Weighted clusters for the spin-1/2 ring-exchange model on the orthorhombic lattice, J = (0.5, 0.6, 1), K = 0.5

Spins 1/2 sit on the infinite orthorhombic lattice (a simple cubic lattice with one coupling for each axis). Its 3D cell has one site (A), and A(1,0,0) is A shifted by (1,0,0) cells. Each cell's three bonds form three symmetry classes:
class 1, J₁ = 0.5: A–A(1,0,0) (making chains)
class 2, J₂ = 0.6: A–A(0,1,0) (making chains)
class 3, J₃ = 1: A–A(0,0,1) (making chains)
H = Σ J Sᵢ·Sⱼ + K Σ R counts each bond once, with K = 0.5 and ħ = 1. Each cell has a term R on the ring A–A(0,1,0)–A(1,1,0)–A(1,0,0). It is the cyclic permutation of the four spins plus its inverse. Bound the ground-state energy per site, e.

Bounds are rounded outwards (lower ones down, upper ones up). Unless stated otherwise, gaps and percentages come from the printed numbers.

Let c₁, c₂, c₃ be the means of ⟨S·S⟩ over each class and r that of ⟨R⟩ over the rings. Then e = 0.5 c₁ + 0.6 c₂ + c₃ + 0.5 r. One bond has S·S = −3/4, 1/4 at total spin 0, 1, with levels −0.375, 0.125 in class 1; −0.45, 0.15 in class 2; −0.75, 0.25 in class 3. R lies between −2 and 2. Term by term, e ≥ −0.375 − 0.45 − 0.75 − 1 = −2.5750.

Any state bounds e from above. These repeat a unit along the given cell vectors, perhaps with commuting or disjoint gates on top, so that interval arithmetic can evaluate them on the infinite lattice.
optimized unit | repeated by | e ≤
two unentangled spins | (1,1,0) (1,0,1) (0,1,1) | −0.525 + 10⁻⁶
one 16-site cluster | (2,−1,−1) (1,2,1) (0,2,−2) | −0.6241
one 16-site cluster joined by four 4-site gates | (2,−1,−1) (1,2,1) (0,2,−2) | −0.6542

For Anderson's cluster bound, spread one cell's total couplings, 0.5 for c₁, 0.6 for c₂, 1 for c₃ and 0.5 for r, over the matching terms in a cluster, to make an operator W. Averaged over its symmetry copies, ⟨W⟩ = e in the ground state, so e ≥ λ for its lowest eigenvalue λ. The weights can be tuned, and other terms added with weights that cancel over equivalent places, since neither changes that average. These are five of 36 clusters tried with tuned weights, each the best trade-off of bound and simplicity in its size range, except IV, picked as a weaker contrast:
I, A with five of its six neighbours and two further sites: A, A(−1,0,0), A(0,0,1), A(0,0,−1), A(0,1,0), A(0,−1,0), A(−1,1,0), A(−1,−1,0)
II, a class-1 bond with eight of its ten neighbours: A, A(1,0,0), A(0,0,1), A(0,0,−1), A(1,0,1), A(1,0,−1), A(0,1,0), A(0,−1,0), A(1,1,0), A(1,−1,0)
III, a class-1 bond with nine of its ten neighbours and two further sites: A, A(1,0,0), A(−1,0,0), A(0,0,1), A(0,0,−1), A(1,0,1), A(1,0,−1), A(0,1,0), A(0,−1,0), A(1,1,0), A(1,−1,0), A(−1,1,0), A(−1,−1,0)
IV, A with its six neighbours and six further sites: A, A(0,0,1), A(0,0,−1), A(0,1,0), A(0,−1,0), A(1,0,0), A(−1,0,0), A(0,0,2), A(0,0,−2), A(1,1,0), A(1,−1,0), A(−1,1,0), A(−1,−1,0)
V, a class-1 bond with its ten neighbours and four further sites: A, A(1,0,0), A(−1,0,0), A(2,0,0), A(0,0,1), A(0,0,−1), A(1,0,1), A(1,0,−1), A(0,1,0), A(0,−1,0), A(1,1,0), A(1,−1,0), A(−1,1,0), A(−1,−1,0), A(2,1,0), A(2,−1,0)

The table has certified lower bounds on e, with the number of free weights in brackets. The gap is from a row's best bound to the best trial state's energy, relative to 0.7792, that state's depth below the infinite-temperature energy 0.125.
cluster | sites | bonds by class | equal weights | tuned weights | added pair terms | added four-site terms | gap | seconds
I | 8 | 3+4+2 | −1.4256 | −1.2932 (2) | −1.2838 (4) | −1.2577 (12) | 77% | 0.3
II | 10 | 5+4+4 | −1.3335 | −1.2489 (2) | none free | none free | 76% | 0.7
III | 13 | 8+6+4 | −1.1628 | −1.0265 (8) | −1.0205 (22) | not run | 47% | 2
IV | 13 | 6+6+4 | −1.3109 | −1.0471 (3) | −1.0268 (7) | −1.0035 (23) | 45% | 3
V | 16 | 11+8+4 | −1.1716 | −0.9893 (6) | −0.9823 (15) | not run | 42% | 14
On V, tuned weights close 35% of the gap from −1.1716 and added pair terms 1.4%.

Number the sites of V from 1 to 16. Each row's terms share its weight evenly.
for | terms | equal weight | mean in a ground state of that W | tuned weight
c₁ | 1–2 | 1/22 | −0.110 | 0.177
c₁ | 1–3, 2–4 | 1/11 | 0.033 | 0.314
c₁ | 5–7, 6–8 | 1/11 | −0.309 | 0.004
c₁ | 9–11, 10–12 | 1/11 | −0.256 | −0.041
c₁ | 9–13, 10–14, 11–15, 12–16 | 2/11 | −0.518 | 0.046
c₂ | 1–9, 1–10, 2–11, 2–12 | 0.3 | −0.014 | 0.603
c₂ | 3–13, 3–14, 4–15, 4–16 | 0.3 | −0.314 | −0.003
c₃ | 1–5, 1–6, 2–7, 2–8 | 1 | −0.413 | 1
r | 1–9–11–2, 10–1–2–12 | 1/6 | −0.585 | 0.286
r | 2–11–15–4, 3–13–9–1, 12–2–4–16, 14–3–1–10 | 1/3 | −1.246 | 0.214
Equal weights let r be −1.246 on 2–11–15–4 but −0.585 on the equivalent 1–9–11–2. Tuning gives these two terms the weights 0.054 and 0.14, and both means become −1.109 in a mixture of the tuned W's lowest states. For total Sᶻ = 0, 1, 2, 3, 4, W's lowest levels are −0.9893, −0.9892, −0.9892, −0.9892, −0.9892, and no other sector goes below the least of them. With these rounded weights, interval Cholesky factorization proves W ≥ −0.9894, so e ≥ −0.9894. The table's −0.9893 comes from a separate certificate, with the weights tuned to seven decimals.

That optimum still tells apart operators that the lattice makes equivalent. Added terms equalize the sets (a), (b) and (c) in turn, each the best of up to four tried, using three of the nine further free weights.
set | added terms | mean just before its turn | weight
(a) | S·S on 1–15, 1–16, 2–13, 2–14 | 0.022 | 0.042
(a) | S·S on 3–11, 3–12, 4–9, 4–10 | −0.059 | −0.042
(b) | S·S on 9–10, 11–12 | −0.126 | −0.03
(b) | S·S on 13–14, 15–16 | −0.043 | 0.03
(c) | S·S on 9–12, 10–11 | 0.003 | 0.033
(c) | S·S on 9–14, 10–13, 11–16, 12–15 | −0.088 | −0.033
The ten earlier weights are now 0.179, 0.291, 0.01, −0.024, 0.044, 0.546, 0.054, 1, 0.267, 0.233. With this rounding, W ≥ −0.9849, so e ≥ −0.9849, a gain of 0.0045. With unrounded weights, the three steps bring 41%, 22% and 37% of the gain. The table's −0.9823 comes from a separate certificate, with all 15 free weights tuned to seven decimals.

The best lower bound is the table's entry for V with added pair terms, whose certificate isn't printed. So −0.9823 ≤ e ≤ −0.6542, which is 0.1292 to 0.4573 below the unentangled state's −0.525. Diagonalizing 16 sites with periods (2,2,0) (2,−1,1) (1,−1,−2) gives an uncertified −0.8853.
uncertified mean | optimum of cluster V | best trial state | difference × coefficient in e
c₁ | −0.1371 | −0.2131 | −0.0380
c₂ | −0.1500 | −0.2419 | −0.0551
c₃ | −0.2783 | −0.3485 | −0.0702
r | −1.0908 | −0.1081 | 0.4914
The last column adds up to 0.3281, which is cluster V's gap.

Retuning cluster III, without added terms, at other values of K gives these bounds, beside its uncertified means:
K | e ≥ | c₁ | c₂ | c₃ | r
−0.1 | −0.7321 | −0.29 | −0.30 | −0.38 | 0.27
0.1 | −0.7240 | −0.27 | −0.28 | −0.40 | −0.19
0.3 | −0.8090 | −0.20 | −0.22 | −0.35 | −0.77
0.7 | −1.2769 | −0.14 | −0.15 | −0.21 | −1.30
0.9 | −1.5426 | −0.14 | −0.15 | −0.17 | −1.35
1.3 | −2.0937 | −0.14 | −0.15 | −0.12 | −1.40
Used as a trial state at another K, the original ground state has energy e + (r)(K − 0.5), which can't be below that row's bound. Since e ≤ −0.6542, K = 1.3 gives r ≥ (−2.0937 + 0.6542)/0.8 ≥ −1.800 and K = −0.1 gives r ≤ (−0.7321 + 0.6542)/(−0.6) ≤ 0.130.